Local energies for Rydberg atoms with blockade on a graph of six sites and eight bonds

The bonds ⟨ij⟩ are 1–2, 1–3, 2–3, 2–4, 3–5, 3–6, 4–6, 5–6. Each atom is 0 or 1 (excited, at energy δ), and bonded atoms are never both excited. Each allowed flip has amplitude −g. Enclose the lowest eigenvalue E₀ for
  (a) g = 2 on site 4 and 1 elsewhere; δ = 4 on site 4 and −1 elsewhere
  (b) g = 1; δ = 4
  (c) g = 2; δ = −1

Bounds are rounded outwards (lower ones down, upper ones up). Percentages come from the rounded numbers as printed.

(a) No off-diagonal element is positive, so by Perron–Frobenius some ground state is nonnegative and has every symmetry. Up to the site permutation (1 5)(2 6), the amplitudes (with their weights) are ψ₁ on 000000 (1), ψ₂ on 100000 (2), ψ₃ on 010000 (2), ψ₄ on 001000 (1), ψ₅ on 000100 (1), ψ₆ on 100100 (2), ψ₇ on 100010 (1), ψ₈ on 100001 (2), ψ₉ on 010001 (1), ψ₁₀ on 001100 (1), ψ₁₁ on 100110 (1). The weight w counts the configurations that share an amplitude. H is symmetric for the squared norm Σ wψ², and ⟨H⟩ = Σ wψ(Hψ)/Σ wψ². On the amplitudes, H acts as
  (Hψ)₁ = −2ψ₂ − 2ψ₃ − ψ₄ − 2ψ₅
  (Hψ)₂ = −ψ₁ − ψ₂ − 2ψ₆ − ψ₇ − ψ₈
  (Hψ)₃ = −ψ₁ − ψ₃ − ψ₈ − ψ₉
  (Hψ)₄ = −ψ₁ − ψ₄ − 2ψ₁₀
  (Hψ)₅ = −2ψ₁ + 4ψ₅ − 2ψ₆ − ψ₁₀
  (Hψ)₆ = −2ψ₂ − ψ₅ + 3ψ₆ − ψ₁₁
  (Hψ)₇ = −2ψ₂ − 2ψ₇ − 2ψ₁₁
  (Hψ)₈ = −ψ₂ − ψ₃ − 2ψ₈
  (Hψ)₉ = −2ψ₃ − 2ψ₉
  (Hψ)₁₀ = −2ψ₄ − ψ₅ + 3ψ₁₀
  (Hψ)₁₁ = −2ψ₆ − 2ψ₇ + 2ψ₁₁
The row sums are −7, −6, −4, −4, −1, −1, −6, −4, −4, 0, −2, so E₀ ≥ −7 (Gershgorin).

For any positive ψ, the lowest level is a weighted average of the entry-by-entry ratios Hψ/ψ, as the overlap of ψ with that nonnegative ground state shows. So the least ratio is a lower bound (Barta), while ⟨H⟩ is an upper bound. ψ = (5, 5, 3, 2, 2, 2, 6, 3, 3, 1, 3) gives Hψ = (−22, −23, −14, −9, −7, −9, −28, −14, −12, −3, −10), with ratios of about −4.4, −4.6, −4.67, −4.5, −3.5, −4.5, −4.67, −4.67, −4, −3, −3.33. The least gives E₀ ≥ −14/3 ≥ −4.6667, and ⟨H⟩ = (−110 − 230 − 84 − 18 − 14 − 36 − 168 − 84 − 36 − 3 − 30)/(25 + 50 + 18 + 4 + 4 + 8 + 36 + 18 + 9 + 1 + 9) = −813/182 ≤ −4.4670.

ψ = (64, 69, 40, 24, 23, 26, 82, 44, 32, 10, 34) gives Hψ = (−288, −311, −180, −108, −98, −117, −370, −197, −144, −41, −148), with ratios of about −4.5, −4.51, −4.5, −4.5, −4.26, −4.5, −4.51, −4.48, −4.5, −4.1, −4.35. The least gives E₀ ≥ −185/41 ≥ −4.5122, and ⟨H⟩ = (−18432 − 42918 − 14400 − 2592 − 2254 − 6084 − 30340 − 17336 − 4608 − 410 − 5032)/(4096 + 9522 + 3200 + 576 + 529 + 1352 + 6724 + 3872 + 1024 + 100 + 1156) ≤ −4.4914.

Hence −4.5122 ≤ E₀ ≤ −4.4914, a gap of 0.83% of the trial energy's depth below the best unsymmetrized configuration (at −2). Numerically (uncertified) E₀ ≈ −4.4918, so the lower bound has 98% of the slack.

(b) Now
  (Hψ)₁ = −2ψ₂ − 2ψ₃ − ψ₄ − ψ₅
  (Hψ)₂ = −ψ₁ + 4ψ₂ − ψ₆ − ψ₇ − ψ₈
  (Hψ)₃ = −ψ₁ + 4ψ₃ − ψ₈ − ψ₉
  (Hψ)₄ = −ψ₁ + 4ψ₄ − ψ₁₀
  (Hψ)₅ = −ψ₁ + 4ψ₅ − 2ψ₆ − ψ₁₀
  (Hψ)₆ = −ψ₂ − ψ₅ + 8ψ₆ − ψ₁₁
  (Hψ)₇ = −2ψ₂ + 8ψ₇ − ψ₁₁
  (Hψ)₈ = −ψ₂ − ψ₃ + 8ψ₈
  (Hψ)₉ = −2ψ₃ + 8ψ₉
  (Hψ)₁₀ = −ψ₄ − ψ₅ + 8ψ₁₀
  (Hψ)₁₁ = −2ψ₆ − ψ₇ + 12ψ₁₁
The row sums are −6, 0, 1, 2, 0, 5, 5, 6, 6, 6, 9, so E₀ ≥ −6.

ψ = (3, 1, 1, 1, 1, 1, 1, 1, 1, 1, 1) gives Hψ = (−6, −2, −1, 0, −2, 5, 5, 6, 6, 6, 9), with ratios −2, −2, −1, 0, −2, 5, 5, 6, 6, 6, 9. The least gives E₀ ≥ −2, and ⟨H⟩ = (−18 − 4 − 2 − 2 + 10 + 5 + 12 + 6 + 6 + 9)/(9 + 2 + 2 + 1 + 1 + 2 + 1 + 2 + 1 + 1 + 1) = 22/23 ≤ 0.9566.

ψ = (18, 4, 4, 4, 4, 1, 1, 1, 1, 1, 1) gives Hψ = (−24, −5, −4, −3, −5, −1, −1, 0, 0, 0, 9), with ratios of about −1.33, −1.25, −1, −0.75, −1.25, −1, −1, 0, 0, 0, 9. The least gives E₀ ≥ −4/3 ≥ −1.3334, and ⟨H⟩ = (−432 − 40 − 32 − 12 − 20 − 2 − 1 + 9)/(324 + 32 + 32 + 16 + 16 + 2 + 1 + 2 + 1 + 1 + 1) = −265/214 ≤ −1.2383.

Hence −1.3334 ≤ E₀ ≤ −1.2383, a gap of 7.7% of the trial energy's depth below the best unsymmetrized configuration (at 0). Numerically E₀ ≈ −1.2635, so the lower bound has 74% of the slack.

(c) Now
  (Hψ)₁ = −4ψ₂ − 4ψ₃ − 2ψ₄ − 2ψ₅
  (Hψ)₂ = −2ψ₁ − ψ₂ − 2ψ₆ − 2ψ₇ − 2ψ₈
  (Hψ)₃ = −2ψ₁ − ψ₃ − 2ψ₈ − 2ψ₉
  (Hψ)₄ = −2ψ₁ − ψ₄ − 2ψ₁₀
  (Hψ)₅ = −2ψ₁ − ψ₅ − 4ψ₆ − 2ψ₁₀
  (Hψ)₆ = −2ψ₂ − 2ψ₅ − 2ψ₆ − 2ψ₁₁
  (Hψ)₇ = −4ψ₂ − 2ψ₇ − 2ψ₁₁
  (Hψ)₈ = −2ψ₂ − 2ψ₃ − 2ψ₈
  (Hψ)₉ = −4ψ₃ − 2ψ₉
  (Hψ)₁₀ = −2ψ₄ − 2ψ₅ − 2ψ₁₀
  (Hψ)₁₁ = −4ψ₆ − 2ψ₇ − 3ψ₁₁
The row sums are −12, −9, −7, −5, −9, −8, −8, −6, −6, −6, −9, so E₀ ≥ −12.

ψ = (6, 5, 3, 3, 5, 5, 5, 3, 2, 3, 6) gives Hψ = (−48, −43, −25, −21, −43, −42, −42, −22, −16, −22, −48), with ratios of about −8, −8.6, −8.33, −7, −8.6, −8.4, −8.4, −7.33, −8, −7.33, −8. The least gives E₀ ≥ −43/5 = −8.6, and ⟨H⟩ = (−288 − 430 − 150 − 63 − 215 − 420 − 210 − 132 − 32 − 66 − 288)/(36 + 50 + 18 + 9 + 25 + 50 + 25 + 18 + 4 + 9 + 36) = −1147/140 ≤ −8.1928.

ψ = (16, 14, 8, 7, 14, 14, 14, 7, 6, 7, 16) gives Hψ = (−130, −116, −66, −53, −116, −116, −116, −58, −44, −56, −132), with ratios of about −8.125, −8.29, −8.25, −7.57, −8.29, −8.29, −8.29, −8.29, −7.33, −8, −8.25. The least gives E₀ ≥ −58/7 ≥ −8.2858, and ⟨H⟩ = (−2080 − 3248 − 1056 − 371 − 1624 − 3248 − 1624 − 812 − 264 − 392 − 2112)/(256 + 392 + 128 + 49 + 196 + 392 + 196 + 98 + 36 + 49 + 256) ≤ −8.2182.

Hence −8.2858 ≤ E₀ ≤ −8.2182, a gap of 1.3% of the trial energy's depth below the best unsymmetrized configuration (at −3). Numerically E₀ ≈ −8.2248, so the lower bound has 90% of the slack.